A ground-state bootstrap for the XX ladder

Each cell n ∈ ℤ has two spins ½, with Pauli matrices (Xₙ, Yₙ, Zₙ) and (X′ₙ, Y′ₙ, Z′ₙ), and

H = Σₙ [XₙXₙ₊₁ + YₙYₙ₊₁ + X′ₙX′ₙ₊₁ + Y′ₙY′ₙ₊₁ + 0.5 (XₙX′ₙ + YₙY′ₙ)].

Without a trial state, bound ⟨YₙY′ₙ⟩ and the energy per cell, e, in every translation-invariant ground state.

Bounds are rounded outwards (lower ones down, upper ones up). Widths and percentages come from the printed bounds.

A ground state is stationary and no local operator A can lower its energy, so ⟨[H, A]⟩ = 0 and ⟨A†[H, A]⟩ ≥ 0. For example,

[H, Xₙ] = 2i(−0.5ZₙY′ₙ − Yₙ₋₁Zₙ − ZₙYₙ₊₁),
[H, Zₙ] = 2i(0.5XₙY′ₙ − 0.5YₙX′ₙ − Xₙ₋₁Yₙ + Yₙ₋₁Xₙ + XₙYₙ₊₁ − YₙXₙ₊₁),
[H, X′ₙ] = 2i(−0.5YₙZ′ₙ − Y′ₙ₋₁Z′ₙ − Z′ₙY′ₙ₊₁),
[H, Z′ₙ] = 2i(−0.5XₙY′ₙ + 0.5YₙX′ₙ − X′ₙ₋₁Y′ₙ + Y′ₙ₋₁X′ₙ + X′ₙY′ₙ₊₁ − Y′ₙX′ₙ₊₁).

A semidefinite program over locally translation-invariant density matrices on five spins (ordered 1, 1′, 2, …) gives only ⟨YₙY′ₙ⟩ ≥ −1. Each line adds one equation, or the real part of one inequality, rescaled and with its strings translated to the origin. It was picked for its gain and brevity, from up to 12 violated ones tried at that step. Its value at the previous optimum and the program's new bound follow. Any last steps that gained almost nothing are left out.
- A = X′₁Z₂ − Z′₁X₂: ⟨X₁X′₁ − 2Y₁Y′₁ + 2X₁X₂ + 3Y₁Y₂ + 2X′₁X′₂ + 3Y′₁Y′₂ − 4Y′₁Y₃⟩ ≤ 0 (was 2.00), and still ⟨YₙY′ₙ⟩ ≥ −1.
- A = Z₁Y′₁X₂: ⟨2Y₁Y′₁ − X₁X₂ + Z₁Y′₁Z₂Y′₂ − 2Z₁Z′₁X₂X′₂ − 2X′₁Z₂Z′₂X₃ + 2Z₁Y′₁Z₂Y₃ + 2X₁Y₂Y′₂X₃ − 2Y₁X₂Y′₂X₃⟩ = 0 (was −2.02), and now ⟨YₙY′ₙ⟩ ≥ −1.000.
- A = 2Y₁ − 2Y′₁ + iX₁Z′₁: ⟨9X₁X′₁ − 4Y₁Y′₁ + 8Z₁Z′₁ + 8X′₁X₂ + 16X₁X₂ + 4Y₁Y₂ + 20X′₁X′₂ + 4Y′₁Y′₂ + 8X₁X′₂⟩ ≤ −4 (was 2.00), and now ⟨YₙY′ₙ⟩ ≥ −0.993.

Starting afresh from ⟨YₙY′ₙ⟩ ≤ 1:
- A = 2X′₁X₂ − Z′₁Z₂: ⟨X₁X′₁ + 13Y₁Y′₁ + 2X₁X₂ + 12Y₁Y₂ + 2X′₁X′₂ + 12Y′₁Y′₂ + 8Y′₁Y₃⟩ ≤ 0 (was 13.00), and still ⟨YₙY′ₙ⟩ ≤ 1.
- A = Z₁Y′₁X₂: ⟨2Y₁Y′₁ − X₁X₂ + Z₁Y′₁Z₂Y′₂ − 2Z₁Z′₁X₂X′₂ − 2X′₁Z₂Z′₂X₃ + 2Z₁Y′₁Z₂Y₃ + 2X₁Y₂Y′₂X₃ − 2Y₁X₂Y′₂X₃⟩ = 0 (was 1.81), and now ⟨YₙY′ₙ⟩ ≤ 0.990.
- A = X′₁Z₂ + Z′₁X₂: ⟨X₁X′₁ + 6Y₁Y′₁ + 2X₁X₂ + 5Y₁Y₂ + 2X′₁X′₂ + 5Y′₁Y′₂ + 4Y′₁Y₃⟩ ≤ 0 (was 0.71), and now ⟨YₙY′ₙ⟩ ≤ 0.974.
- A = X₁Y′₁Z₂: ⟨2Y′₁Y₂ − Z′₁Z₂ + Z₁Z₂ − X₁Y′₁X₂Y′₂ + X₁Y′₁Y₂X′₂ − 2X₁Z′₁Z₂X′₂ − 2X′₁X₂Z′₂Z₃ − 2X₁Y′₁X₂Y₃ + 2X₁Y′₁Y₂X₃ + 2Y₁Z₂Y′₂Z₃⟩ = 0 (was 0.36), and now ⟨YₙY′ₙ⟩ ≤ 0.969.

Starting afresh from e ≤ 3.559:
- A = Z′₁Z₂: ⟨X₁X′₁ + Y₁Y′₁ + 2X₁X₂ + 2Y₁Y₂ + 2X′₁X′₂ + 2Y′₁Y′₂⟩ ≤ 0 (was 7.12), and now e ≤ 0.001.

The state may be averaged over complex conjugation and over the Pauli strings that commute with H, which settles many equations. With the remaining ones that fit the window (for single strings A within it), and the inequalities of all A on k adjacent spins, the bounds are as follows. Widths are those of e, relative to the estimate |e| ≈ 2.92856 from the trial state below.

spins | k | equations | ⟨YₙY′ₙ⟩ | e | width / |e| | time
4 | 1 | 0 | −1 to 1 | −4.124 to 0.001 | 141% | 0.09 s
5 | 2 | 6 | −0.986 to 0.967 | −3.522 to −0.333 | 109% | 0.2 s
6 | 3 | 24 | −0.900 to 0.701 | −3.158 to −1.214 | 66% | 3 s

A matrix-product state of bond dimension 32 has ⟨YₙY′ₙ⟩ = −0.4432 and proves e ≤ −2.92856. On six spins:

conditions | ⟨YₙY′ₙ⟩
equations only | −1 to 1
equations, k = 1 | −1 to 1.000
equations, k = 2 | −0.977 to 0.945
equations, k = 3 | −0.900 to 0.701
e ≤ −2.92856 only | −0.910 to 0.117
equations, k = 3, e ≤ −2.92856 | −0.792 to −0.034

The interval from commutators, of width 1.601, is 1.6 times wider than the one from the trial energy, of width 1.027. On six spins positivity alone gives e ≥ −3.158, and commutators add nothing to these digits. Without a trial state, the best bounds are −0.900 ≤ ⟨YₙY′ₙ⟩ ≤ 0.701 and −3.158 ≤ e ≤ −1.214. They come from the first table's row for six spins. The programs' certificates are not printed.